Pairing of 5 active electrons in shells of a circular disc: quasi-spin bounds

Above two frozen levels, the model keeps seven levels at ε = 0, 0.4, 1.5, 2.3, 3.2, 4.5, 4.9 (in model units), with room for 2, 1, 2, 2, 2, 2, 1 time-reversed pairs. Of the 5 electrons, one in level 1 stays unpaired (seniority 1), and its fixed energy 0 is left out. With p_j pairs in level j, and S₊ = Σ S_j₊ creating a pair in any state,
H = 0.8 p₂ + 3 p₃ + 4.6 p₄ + 6.4 p₅ + 9 p₆ + 9.8 p₇ − G S₊S₋, G = 0.8.
Bound the lowest energy E in this sector.

Bounds are rounded outwards (lower ones down, upper ones up), and the terms that go into them to the safe side. Gaps come from the printed numbers, unless stated otherwise.

Blocking leaves Ω = 1, 1, 2, 2, 2, 2, 1 places for 2 pairs. The levels are quasi-spins 1/2, 1/2, 1, 1, 1, 1, 1/2, with S_j₊S_j₋ = p_j(Ω_j − p_j + 1). The Fermi sea p = (1, 1, 0, 0, 0, 0, 0) gives E ≤ 0.8 − 0.8·(1·1 + 1·1) = −0.8. The total quasi-spin is ≤ 11/2, so its Casimir gives S₊S₋ ≤ 2·10 = 20 and E ≥ 0.8 − 0.8·20 = −15.2. The state φ that attains 20 fills each level to 2/11, and has energy (2/11)·56.6 − 16 ≤ −5.70.

Cauchy–Schwarz. With weights w = 0.167, 0.143, 0.206, 0.17, 0.143, 0.116, 0.055 of sum 1, S₊S₋ ≤ Σ S_j₊S_j₋/w_j, so H ≥ Σ f_j(p_j) with convex f_j:
f₁ = −(0.8/0.167) p(2 − p), increments −4.79
f₂ = 0.8 p − (0.8/0.143) p(2 − p), increments −4.79
f₃ = 3 p − (0.8/0.206) p(3 − p), increments −4.77, 3.00
f₄ = 4.6 p − (0.8/0.17) p(3 − p), increments −4.81, 4.60
f₅ = 6.4 p − (0.8/0.143) p(3 − p), increments −4.79, 6.40
f₆ = 9 p − (0.8/0.116) p(3 − p), increments −4.79, 9.00
f₇ = 9.8 p − (0.8/0.055) p(2 − p), increments −4.75
The 2 smallest increments end at −4.79 (next: −4.79) and give p = (0, 1, 0, 1, 0, 0, 0), so E ≥ 0 − 4.795 + 0 − 4.812 + 0 + 0 + 0 ≥ −9.61.

Cooper pairs as bosons. Since p_j ≥ S_j₊S_j₋/Ω_j, Cauchy–Schwarz shows that each pair has at least the energy z, for any z < 0 with G Σ Ω_j/(2ε_j − z) ≤ 1. At z = −4.789 that sum is 0.8·(1/4.789 + 1/5.589 + 2/7.789 + 2/9.389 + 2/11.189 + 2/13.789 + 1/14.589) < 1, so E ≥ 2·(−4.789) ≥ −9.58.

Two-level pieces. Write H as a sum of six pieces, each with one step of the spectrum and a share of G, so that E is at least the sum of their minima. With q pairs above level k, a piece is tridiagonal in q, for two quasi-spins that Perron–Frobenius makes maximal.
k | piece | quasi-spins | q | lowest ≥
1 | 0.8 q − 0.072 S₊S₋ | 1/2, 5 | 1 to 2 | −0.184
2 | 2.2 q − 0.256 S₊S₋ | 1, 9/2 | 0 to 2 | −2.173
3 | 1.6 q − 0.184 S₊S₋ | 2, 7/2 | 0 to 2 | −2.214
4 | 1.8 q − 0.16 S₊S₋ | 3, 5/2 | 0 to 2 | −2.238
5 | 2.6 q − 0.12 S₊S₋ | 4, 3/2 | 0 to 2 | −1.876
6 | 0.8 q − 0.008 S₊S₋ | 5, 1/2 | 0 to 1 | −0.146
Piece 1 has diagonal (0.008, 0.304) and off-diagonal −0.072·(√18). Shifted by 0.184, its pivots are 0.192, 0.0020 > 0.
Piece 2 has diagonal (−0.512, −0.616, 0.304) and off-diagonal −0.256·(√18, √32). Shifted by 2.173, its pivots are 1.66, 0.847, 0.00043 > 0.
Piece 6 has diagonal (−0.144, 0.712) and off-diagonal −0.008·(√18). Shifted by 0.146, its pivots are 0.00200, 0.28 > 0.
Summing all six, E ≥ −8.84.

Barta. No off-diagonal element of H is positive, so E is at least the least local energy Hψ/ψ of any ψ > 0. With the amplitude Π x_j^p_j on each placement of the 2 pairs, Hψ/ψ = Σ 2ε_j p_j − G[2 + (Σ p_j/x_j)(Σ (Ω_j − p_j) x_j)]. For x = 1, 0.913, 0.636, 0.527, 0.442, 0.359, 0.339, the five lowest of the 25 fillings p and the highest are
(0, 0, 0, 0, 2, 0, 0): 12.8 − 0.8·(2 + 4.5249·5.296) ≥ −7.972
(0, 0, 0, 2, 0, 0, 0): 9.2 − 0.8·(2 + 3.7951·5.126) ≥ −7.963
(0, 0, 0, 0, 0, 1, 1): 18.8 − 0.8·(2 + 5.7354·5.482) ≥ −7.954
(1, 1, 0, 0, 0, 0, 0): 0.8 − 0.8·(2 + 2.0953·4.267) ≥ −7.953
(1, 0, 1, 0, 0, 0, 0): 3 − 0.8·(2 + 2.57233·4.544) ≥ −7.951
(0, 1, 0, 0, 0, 0, 1): 10.6 − 0.8·(2 + 4.0452·4.928) ≥ −6.948
So E ≥ −7.972.

The projected BCS state (S₁₊ + 0.88 S₂₊ + 0.64 S₃₊ + 0.53 S₄₊ + 0.44 S₅₊ + 0.35 S₆₊ + 0.33 S₇₊)²|blocked⟩/2! has a squared norm of about 6.49, the t² coefficient of (1 + t) (1 + 0.7744 t) (1 + 0.4096 t)² (1 + 0.2809 t)² (1 + 0.1936 t)² (1 + 0.1225 t)² (1 + 0.1089 t). It has ⟨p⟩ ≈ 0.447, 0.373, 0.440, 0.313, 0.221, 0.143, 0.0636 and, from unrounded values, Σ 2ε_j⟨p_j⟩ ≤ 6.38062 and ⟨S₊S₋⟩ ≥ 17.62986, so E ≤ 6.38062 − 0.8·17.62986 ≤ −7.7232. Barta's least and greatest local energies Hψ/ψ for a converged ψ > 0 (25 components, 20 ms) give −7.7266 ≤ E ≤ −7.7265, with ⟨p⟩ ≈ 0.450, 0.378, 0.442, 0.309, 0.217, 0.141, 0.0628. That upper bound is a gain of 6.9265 on the sea, of which this projected state misses 0.048%.

The column G = 0.8 gives the gap from each lower bound above to −7.7265, as a share of that gain. The other two use their own gains, and retuned, unrounded bounds.
method | G = 0.2 | G = 0.8 | G = 3.2 | time
Casimir | 1358% | 108% | 18% | <1 ms
Cauchy–Schwarz | 245% | 27% | 13% | 60 ms
bosons | 72% | 27% | 12% | 0.2 s
two-level pieces | 177% | 16% | 0.74% | 0.2 s
Barta | 61% | 3.5% | 0.12% | 30 ms